Intermediate Hamiltonians for a Gaussian shell

In the continuum in three dimensions, H = −∇² + V(r) (ħ = 1, mass ½), with V(r) = −2e^(−(r − 1)²). Bound the lowest level E with ℓ = 0, by splitting off a solvable Coulomb Hamiltonian H₀ and projecting the rest on N functions. Errors, in brackets, are relative to the binding energy.

Bounds are rounded outwards (lower ones down, upper ones up), and the Sturmians' κ and Z in the safe direction. Errors come from the printed numbers.

Write H = H₀ + W with W > 0. By Cauchy–Schwarz, W ≥ Σ|i⟩(B⁻¹)ᵢⱼ⟨j| for any N functions, where Bᵢⱼ = ⟨i|1/W|j⟩. Bazley takes H₀'s lowest eigenstates, so the levels are bounded below by those of an N×N matrix, but capped at the first level of H₀ that is left out. Ritz's upper bound uses ⟨i|W|j⟩ in place of B⁻¹. Integrals and eigenvalues are enclosed in interval arithmetic, and errors are measured from the middle of a validated node count's interval. The tables give that matrix's lowest eigenvalue, the cap, and the resulting bounds.

For ℓ = 0, −0.53049 < E < −0.53048. The base potential −2.6/r leaves W = 2.6/r − 2e^(−(r − 1)²). H₀'s levels begin −1.69, −0.4225 and −169/900, and its first two reduced radial functions are r e^(−13r/10) and (1 − 13r/20)r e^(−13r/20). In the first, ⟨1/W⟩ ≈ 2.071543, whose inverse 0.482732 replaces ⟨W⟩ ≈ 1.86633. For N = 2, with normalized functions, B ≈ [[2.07154, −0.0554428], [−0.0554428, 1.84043]] and B⁻¹ ≈ [[0.483122, 0.0145540], [0.0145540, 0.543790]].
N | matrix's lowest | cap | lower | Ritz
1 | −1.2073 | −0.4225 | −1.208 (128%) | 0.177 (133%)
2 | −1.20704 | −169/900 | −1.208 (128%) | −0.192 (64%)
3 | −1.2069 | −0.105625 | −1.207 (128%) | −0.205 (61%)
4 | −1.2068 | −0.0676 | −1.207 (128%) | −0.210 (60%)
6 | −1.2067 | −169/4900 | −1.207 (128%) | −0.215 (59%)

The deeper base −7.6/r, tuned for N = 6, has the levels −14.44, −3.61 and −361/225. In its lowest state, ⟨1/W⟩ ≈ 0.0591205, whose inverse 16.9146 replaces ⟨W⟩ ≈ 27.5280. For N = 2, with normalized functions, B ≈ [[0.0591205, −0.0278049], [−0.0278049, 0.266361]] and B⁻¹ ≈ [[17.7879, 1.85684], [1.85684, 3.94814]].
N | matrix's lowest | cap | lower | Ritz
1 | 2.475 | −3.61 | −3.61 (581%) | 13.1 (2570%)
2 | −0.5471 | −361/225 | −1.61 (203%) | −0.479 (9.7%)
3 | −0.5590 | −0.9025 | −0.903 (70%) | −0.514 (3.1%)
4 | −0.5590 | −0.5776 | −0.578 (9.0%) | −0.514 (3.1%)
6 | −0.55901 | −361/1225 | −0.560 (5.6%) | −0.515 (2.9%)
The cap sets the lower bound on E at N = 1, 2, 3 and 4.

Bound Coulomb states are not complete, but the Sturmians Sₙ, which are r e^(−κr) times Laguerre polynomials orthonormal in the weight 1/r, are. With a base −Z/r, they make H₀ + κ² diagonal, with entries 2κ(n + 1) − Z for n = 0, 1, …. Projecting W on Sₙ/r then proves E ≥ −κ² if that diagonal plus B⁻¹ is positive, and no omitted entry is negative. Any Z ≥ 2.4 keeps W positive, and Z is taken about as large as the omitted entries allow. The Ritz column uses its own κ, at which −κ² is its result. For N = 1, κ = 0.829 and Z = 3.3 give the entries −1.642 and 0.016, and B⁻¹ ≈ 1.64390 lifts the first to 0.0019. For N = 2, κ = 0.764 and Z = 4.5 give the entries −2.972, −1.444 and 0.084. Then B ≈ [[0.33637838, 0.0056752642], [0.0056752642, 0.24923226]], and the sum [[0.00198523, −0.0677206], [−0.0677206, 2.56986]] has determinant 0.00052.
N | κ | Z | lower | Sturmian Ritz | time
1 | 0.829 | 3.3 | −0.688 (30%) | −0.409 (23%) | 60 ms
2 | 0.764 | 4.5 | −0.584 (10%) | −0.438 (17%) | 0.2 s
3 | 0.741 | 5.9 | −0.550 (3.7%) | −0.459 (13%) | 0.4 s
4 | 0.7344 | 7.3 | −0.5394 (1.7%) | −0.502 (5.4%) | 0.6 s
6 | 0.7307 | 10.2 | −0.5340 (0.66%) | −0.5231 (1.4%) | 1.0 s
From below, three Sturmians beat the best result with six bound states.